Choosing moments to bound the energy of a C₁₁H₁₁ cation with one square in the Hubbard model

The neutral parent is C₁₁H₁₁, with the SMILES [CH2]C(C=C)=C1C=CC1=CC=C. Its 11 carbons, numbered in that order, have one π orbital each, and the 11 bonds are 1–2–3–4, 5–6–…–11, 2–5 and 5–8. The Hamiltonian is H = −t Σ hᵢⱼ + U Σ nᵢ↑nᵢ↓, where hᵢⱼ = Σσ (c†ᵢσ cⱼσ + h.c.) hops along a bond. Here t = 1 and U = 2, so energies are in units of t.

E₀ is the lowest energy of this finite lattice model with 10 π electrons. Which of 10 families of constraints raise a lower bound on it most?

Bounds are rounded outwards (lower ones down, upper ones up), and in the table of candidates, shares between 1.5% and 2% are rounded down. Unless stated otherwise, gaps and percentages come from the printed numbers.

The Hückel levels are ±2.361, ±1.689, ±1.371, ±0.703, ±0.451 and 0, so 10 free electrons close a shell below a gap of 0.451, at a total of −13.15. With the interaction, the best determinant found, which breaks spin symmetry with |n↑ − n↓| up to 0.51, gives E₀ ≤ −8.5781, and a Lanczos vector of spin 0 over 213,444 determinants gives E₀ ≤ −9.3914. Their difference, 0.8133, serves as the correlation energy.

A ground state makes the matrix ⟨A†B⟩ positive semidefinite for A, B in any list of operators, and has ⟨A†(Σnᵢ − 10)⟩ = 0, so the least ⟨H⟩ under these conditions is a lower bound. The first list has 1, cᵢσ, nᵢ, nᵢ↑nᵢ↓, cᵢ↑cᵢ↓, the spins Sᵢ and their adjoints. Averaging over spin rotations leaves 407 unknown moments, and the bound is −13.1475, which up to rounding is no better than dropping the interaction. No state has the optimal moments found. They make atom 3 empty, single and double with probabilities p₀ = 0.000, p₁ = 1.000 and p₂ = 0.000, for which Cauchy–Schwarz limits √(⟨h₂₃⟩² + ⟨h₃₄⟩²) to √(8p₁)(√p₀ + √p₂) = 0.00, yet they have √(0.800² + 1.830²) = 2.00.

At atom 2 the equations of motion are
  [c₂↑, H] = −c₁↑ − c₃↑ − c₅↑ + 2n₂↓c₂↑,
  [n₂↓c₂↑, H] = 2n₂↓c₂↑ − (n₂↓c₁↑ − S⁻₂c₁↓ + c†₁↓c₂↑c₂↓) − (n₂↓c₃↑ − S⁻₂c₃↓ + c†₃↓c₂↑c₂↓) − (n₂↓c₅↑ − S⁻₂c₅↓ + c†₅↓c₂↑c₂↓).
They suggest some of these 10 candidates, each taken together with adjoints, spin-rotated images and i ↔ j:
- Hubbard operators: nᵢ↓cᵢ↑ on the 11 atoms
- singlet pairs: cᵢ↑cⱼ↓ − cᵢ↓cⱼ↑ on the 11 bonds
- triplet pairs: cᵢ↑cⱼ↑ on the 11 bonds
- spin-dressed electrons: Sᶻᵢcⱼ↑ + S⁻ᵢcⱼ↓ on the 11 bonds
- pair-dressed holes: c†ⱼ↓cᵢ↑cᵢ↓ on the 11 bonds
- exchange operators: Sᵢ·Sⱼ on the 11 bonds
- spin-dressed Hubbard operators: Sᶻᵢ(nⱼ↓ − ½)cⱼ↑ + S⁻ᵢ(nⱼ↑ − ½)cⱼ↓ on the 11 bonds
- distant charge dressings: nᵢcₖ↑ on the 12 pairs i, k two bonds apart
- distant pairs: cᵢσ cₖσ′ on the 12 pairs i, k two bonds apart
- two-site density matrices: ρ ⪰ 0 on the 11 bonds

Each round tries every candidate left. The table gives the share of the remaining gap that it closes, and the best is kept. A row ends when its family is kept, and too large means over 3500 moments. We stop after six rounds. Figures for sets whose bounds aren't printed use unrounded values.

candidate | round 1 | round 2 | round 3 | round 4 | round 5 | round 6
Hubbard operators | 82%
singlet pairs | 37% | 0% | 0% | 0% | 0% | 2%
triplet pairs | 0% | 0% | 0% | 0% | 0% | 0%
spin-dressed electrons | 0% | 55%
pair-dressed holes | 51% | 6% | 9% | 4% | 11%
exchange operators | 0% | 0% | <0.1% | 1% | 0% | too large
spin-dressed Hubbard operators | 0% | 9% | 19%
distant charge dressings | <0.1% | 14% | 4% | 4% | 3% | too large
distant pairs | 0% | 0% | 2% | 1.5% | 0.4% | too large
two-site density matrices | 41% | 3% | 1% | 12%

round | added | moments | largest block | seconds for the kept set | E₀ ≥ | gap/correlation energy
1 | Hubbard operators | 572 | 22 | 0.3 | −10.0710 | 84%
2 | spin-dressed electrons | 1174 | 44 | 1.5 | −9.6983 | 38%
3 | spin-dressed Hubbard operators | 2048 | 66 | 6.6 | −9.6405 | 31%
4 | two-site density matrices | 2048 | 66 | 5.6 | −9.6110 | 27%
5 | pair-dressed holes | 3330 | 88 | 16 | −9.5876 | 24%
6 | singlet pairs | 3442 | 88 | 17 | −9.5830 | 24%

The spin-dressed electrons work together with the Hubbard operators: they raise the bound by under 0.001 in round 1, but by 0.3727 in round 2. Once the Hubbard operators are in, the gain from pair-dressed holes falls from 1.918 to 0.040. Leaving one family out of the final set multiplies its gap by 1.73 (Hubbard operators), 2.8 (spin-dressed electrons), 1.23 (spin-dressed Hubbard operators), 1.14 (two-site density matrices), 1.15 (pair-dressed holes) and 1.02 (singlet pairs).

Here are some uncertified moments of the optima found, beside the trial state's. Spin correlations are left out where the energy needn't fix them yet.

moment | round 1 | round 2 | round 6 | trial state
⟨n₁⟩ | 0.915 | 0.878 | 0.857 | 0.779
⟨n₂⟩ | 0.927 | 0.908 | 0.909 | 0.902
⟨n₃⟩ | 0.933 | 0.978 | 0.981 | 0.987
⟨n₄⟩ | 0.935 | 0.951 | 0.954 | 0.960
⟨n₅⟩ | 0.868 | 0.833 | 0.820 | 0.709
⟨n₁↑n₁↓⟩ | 0.058 | 0.065 | 0.068 | 0.064
⟨n₂↑n₂↓⟩ | 0.144 | 0.143 | 0.152 | 0.153
⟨n₃↑n₃↓⟩ | 0.125 | 0.152 | 0.157 | 0.158
⟨n₄↑n₄↓⟩ | 0.092 | 0.115 | 0.123 | 0.127
⟨n₅↑n₅↓⟩ | 0.069 | 0.089 | 0.095 | 0.085
⟨h₁₂⟩ | 1.323 | 1.294 | 1.299 | 1.341
⟨h₂₃⟩ | 0.855 | 0.831 | 0.821 | 0.766
⟨h₂₅⟩ | 0.949 | 0.986 | 1.004 | 0.995
⟨h₃₄⟩ | 1.578 | 1.620 | 1.632 | 1.660
⟨h₅₆⟩ | 0.943 | 0.939 | 0.952 | 0.920
⟨S₁·S₂⟩ | – | −0.279 | −0.266 | −0.267
⟨S₂·S₃⟩ | – | −0.133 | −0.100 | −0.082
⟨S₂·S₅⟩ | – | −0.158 | −0.135 | −0.115
⟨S₃·S₄⟩ | – | −0.443 | −0.440 | −0.454

The mean occupations per one-electron orbital, each rounded on its own, are:

level | round 1 | round 2 | round 6 | trial state
−2.361 | 1.974 | 1.959 | 1.964 | 1.959
−1.689 | 1.946 | 1.944 | 1.946 | 1.938
−1.371 | 1.917 | 1.923 | 1.916 | 1.925
−0.703 | 1.705 | 1.801 | 1.831 | 1.856
−0.451 | 1.419 | 1.522 | 1.568 | 1.840
0.000 | 0.674 | 0.475 | 0.422 | 0.089
0.451 | 0.187 | 0.143 | 0.130 | 0.149
0.703 | 0.116 | 0.113 | 0.098 | 0.101
1.371 | 0.043 | 0.054 | 0.056 | 0.065
1.689 | 0.018 | 0.042 | 0.045 | 0.047
2.361 | 0.0004 | 0.023 | 0.024 | 0.030

With the multipliers checked in interval arithmetic, the families kept give −9.5830 ≤ E₀ ≤ −9.3914. For other values of U, here is the bracket with the first list and Hubbard operators, and the share of it that one more family closes.

U | 1 | 4 | 8 | 16
E₀ ≤ | −11.047 | −7.167 | −5.093 | −3.721
E₀ ≥ | −11.299 | −8.473 | −6.861 | −5.653
singlet pairs | 0% | 0% | 0% | 0%
triplet pairs | 0% | 0% | 0% | 0%
spin-dressed electrons | 63% | 49% | 50% | 53%
pair-dressed holes | 10% | 4% | 3% | 2%
exchange operators | 0% | 0% | 0% | 0%
spin-dressed Hubbard operators | 10% | 8% | 14% | 27%
distant charge dressings | 21% | 9% | 8% | 11%
distant pairs | 0% | 0% | 0% | 0%
two-site density matrices | 2% | 6% | 24% | 51%